Whole electrons as constraints: singlet MgSe as its bond stretches, (8e, 8o)

The bond length is set to r = 2.27, 4.5, 5.7 and 7.3 Å. At each point H is the Coulomb Hamiltonian of 8 electrons in the 8 active orbitals of a ¹A₁ CASSCF/cc-pVDZ solution, with 19 inner orbitals (10 a₁, 1 a₂, 4 b₁, 4 b₂) kept full. This finite model is defined by its integrals in double precision, and its lower bounds say nothing about the continuum.

The active orbitals are rotated to diagonalize their Löwdin population on one side of the bond, A (Mg), assigned to A if that exceeds ½, and made natural within each side. At 7.3 Å, A has orbitals 1 and 2 of these (C2v labels), where outer means beyond the valence shells:
1 (a₁): Mg 3sσ
2 (a₁): Mg 3pσ
3 (a₁): Se 4sσ
4 (b₁): Se 4pπ
5 (b₂): Se 4pπ
6 (a₁): Se 4pσ
7 (b₁): outer Se dπ
8 (b₂): outer Se dπ

E(r) is H's lowest singlet eigenvalue, in millihartree (mEh) from −2599.484 hartree, and the stretching energy is E(7.3 Å) − E(2.27 Å). Do the density-matrix lower bounds share out fractions of an electron, and what does it buy to forbid that?

Energy bounds are rounded outwards (lower ones down, upper ones up). The gaps and percentages that follow come from the printed numbers.

⟨H⟩ is linear in the one- and two-electron density matrices (the moments), so its minimum under conditions that every state obeys is a lower bound, here certified in interval arithmetic. The minimizing moments are called the optimum. With annihilators a, occupations n = a†a and their total N, ⟨B†B⟩ ≥ 0 for any linear combination B of monomials aa (D), a†a† (Q) or a†a (G). For aaa (T1) or a†aa (T2), the three-electron terms cancel in ⟨B†B + BB†⟩ ≥ 0. The moments are spin-invariant, and obey the sum rules ⟨X(N − 8)⟩ = ⟨XS_z⟩ = 0 for X = 1 or a†a.

A count K, meaning a sum of occupations with integer coefficients, has integer eigenvalues, so ⟨(K − j)(K − j − 1)⟩ ≥ 0 for every whole j. This cut is linear in the moments. It says that if ⟨K⟩ has the fractional part f, then K's variance is at least f(1 − f), where G only asks for 0.

Full CI gives a numerically exact trial state Ψ, and a stretching energy of 79.291 mEh. Each lower bound below is followed by its gap to the trial energy, as a share of that. N_A counts the active electrons on A, and is listed by its mean and variance (rounded and uncertified). A ! marks a variance that no state could have.
r | E ≤ | N_A in Ψ | E ≥ by DQG | its N_A | E ≥ by DQG+T1+T2 | its N_A
2.27 Å | −0.093 | 1.766, 0.715 | −15.29 (19%) | 1.794, 0.665 | −0.504 (0.52%) | 1.767, 0.710
4.5 Å | 77.984 | 1.988, 0.022 | 58.22 (25%) | 1.903, 0.031 ! | 77.644 (0.43%) | 1.988, 0.022
5.7 Å | 79.036 | 2.000, 0.001 | 61.02 (23%) | 1.937, 0.004 ! | 78.757 (0.35%) | 2.000, 0.001
7.3 Å | 79.198 | 2.000, 0.000 | 61.54 (22%) | 1.944, 0.002 ! | 78.928 (0.34%) | 2.000, 0.000
So at 7.3 Å, DQG shares the charge between the sides as no state or mixture of states could. (A's number of orbitals is 2 at 7.3 Å but 3 at 2.27 Å, which shifts N_A between rows by itself.)

At 7.3 Å, Ψ has the leading weights |20222000⟩ 0.669, |20202200⟩ 0.133, |20220200⟩ 0.133, |02222000⟩ 0.027 (digits are occupations), and the mean occupations 1.92, 0.08, 1.98, 1.71, 1.71, 0.58, 0.02, 0.02. The DQG optimum has 1.84, 0.10, 1.97, 1.59, 1.59, 0.87, 0.02, 0.02. A search over coefficients 0 and ±1 now adds, at first one at a time, cuts that are violated by over 0.001 (n with no arrow counts both spins). Each line describes the optimum under the cuts above it, only the first few are shown, and a sum marked ≈ was taken before rounding. From DQG, each line's cut is the best of up to six tried, except an opening one for N_A.

From DQG, where E ≥ 61.54:
K = N_A = n₁ + n₂ has the mean 1.840 + 0.104 ≈ 1.944 and, from its terms' variances and covariances, the variance 0.210 + 0.174 + 2(−0.191) ≈ 0.002, below 0.944×0.056 = 0.053 (in Ψ, 2.000 and 0.000). Imposing ⟨(K − 1)(K − 2)⟩ ≥ 0 gives E ≥ 63.23, with 9.6% of the gap closed.
K = n₁↑ + n₂↑ + n₄↑ + n₅↑ − n₃ − n₇↑ − n₈↑ has the mean 0.577 and the variance 0.215, below 0.577×0.423 = 0.244 (in Ψ, 0.716 and 0.235). Imposing ⟨K(K − 1)⟩ ≥ 0 gives E ≥ 63.89, with 13% of the gap closed so far.
K = n₁↑ + n₂↑ − n₆↓ has the mean 0.566 and the variance 0.227, below 0.566×0.434 = 0.246 (in Ψ, 0.710 and 0.206). Imposing ⟨K(K − 1)⟩ ≥ 0 gives E ≥ 64.08, with 14% of the gap closed so far.
K = n₁↓ + n₂↓ + n₃↓ + n₈↑ − n₄↑ − n₅↑ − n₈↓ has the mean 0.424 and the variance 0.223, below 0.424×0.576 = 0.244 (in Ψ, 0.281 and 0.225). Imposing ⟨K(K − 1)⟩ ≥ 0 gives E ≥ 64.22, with 15% of the gap closed so far.
K = n₁↓ + n₂↓ + n₃↑ + n₇↑ + n₈↑ − n₃↓ − n₆↓ − n₇↓ − n₈↓ has the mean 0.563 and the variance 0.225, below 0.563×0.437 = 0.246 (in Ψ, 0.710 and 0.236). Imposing ⟨K(K − 1)⟩ ≥ 0 gives E ≥ 64.58, with 17% of the gap closed so far.

At 4.5 Å, the orbitals are 1 [Mg 3sσ, a₁], 2 [Mg 3pσ, a₁], 3 [Se 4sσ, a₁], 4 [Se 4pπ, b₁], 5 [Se 4pπ, b₂], 6 [Se 4pσ, a₁], 7 [outer Se dπ, b₁] and 8 [outer Se dπ, b₂], with the first 2 on A. Ψ has the leading weights |20222000⟩ 0.675, |20202200⟩ 0.119, |20220200⟩ 0.119, |02222000⟩ 0.028, and the mean occupations 1.90, 0.08, 1.97, 1.73, 1.73, 0.54, 0.02, 0.02. The DQG optimum has 1.76, 0.14, 1.96, 1.61, 1.61, 0.86, 0.02, 0.02.

From DQG, where E ≥ 58.22:
K = N_A = n₁ + n₂ has the mean 1.765 + 0.138 ≈ 1.903 and, from its terms' variances and covariances, the variance 0.257 + 0.206 + 2(−0.216) ≈ 0.031, below 0.903×0.097 = 0.088 (in Ψ, 1.988 and 0.022). Imposing ⟨(K − 1)(K − 2)⟩ ≥ 0 gives E ≥ 59.65, with 7.2% of the gap closed.
K = n₆↑ + n₇↑ + n₈↑ − n₇↓ − n₈↓ has the mean 0.427 and the variance 0.227, below 0.427×0.573 = 0.245 (in Ψ, 0.270 and 0.205). Imposing ⟨K(K − 1)⟩ ≥ 0 gives E ≥ 61.63, with 17% of the gap closed so far.
K = n₁↑ + n₂↑ + n₄↑ + n₅↑ has the mean 2.554 and the variance 0.235, below 0.554×0.446 = 0.247 (in Ψ, 2.728 and 0.202). Imposing ⟨(K − 2)(K − 3)⟩ ≥ 0 gives E ≥ 62.42, with 21% of the gap closed so far.
K = n₄↑ + n₇↑ − n₈↑ has the mean 0.7978 and the variance 0.1534, below 0.7978×0.2022 = 0.1613 (in Ψ, 0.8670 and 0.1200). Imposing ⟨K(K − 1)⟩ ≥ 0 gives E ≥ 63.08, with 25% of the gap closed so far.
K = n₅↑ + n₈↑ − n₇↑ has the mean 0.8176 and the variance 0.1427, below 0.8176×0.1824 = 0.1491 (in Ψ, 0.8670 and 0.1200). Imposing ⟨K(K − 1)⟩ ≥ 0 gives E ≥ 63.70, with 28% of the gap closed so far.

The lower bounds after up to 83 such cuts each (at most 12 a round), with the share of each gap that the cut for N_A alone closes, and that all of them close (– if the search found none violated by over 0.001 at the start, or there was no gap):
r | DQG and cuts | N_A alone | all cuts | DQG+T1+T2 and cuts | N_A alone | all cuts
2.27 Å | −15.11 (19%) | – | 1.2% | −0.504 (0.52%) | – | –
4.5 Å | 65.42 (16%) | 7.2% (E ≥ 59.65) | 36% | 77.644 (0.43%) | – | –
5.7 Å | 69.67 (12%) | 9.9% (E ≥ 62.81) | 48% | 78.757 (0.35%) | – | –
7.3 Å | 70.58 (11%) | 9.6% (E ≥ 63.23) | 51% | 78.928 (0.34%) | – | –

At 7.3 Å, DQG with cuts (8.1 s, the whole search included) is still looser than DQG+T1+T2 without (2.4 s). In this orbital space the stretching energy is at least 61.54 − (−0.093) = 61.633 mEh by DQG, and at least 78.928 − (−0.093) = 79.021 by DQG+T1+T2.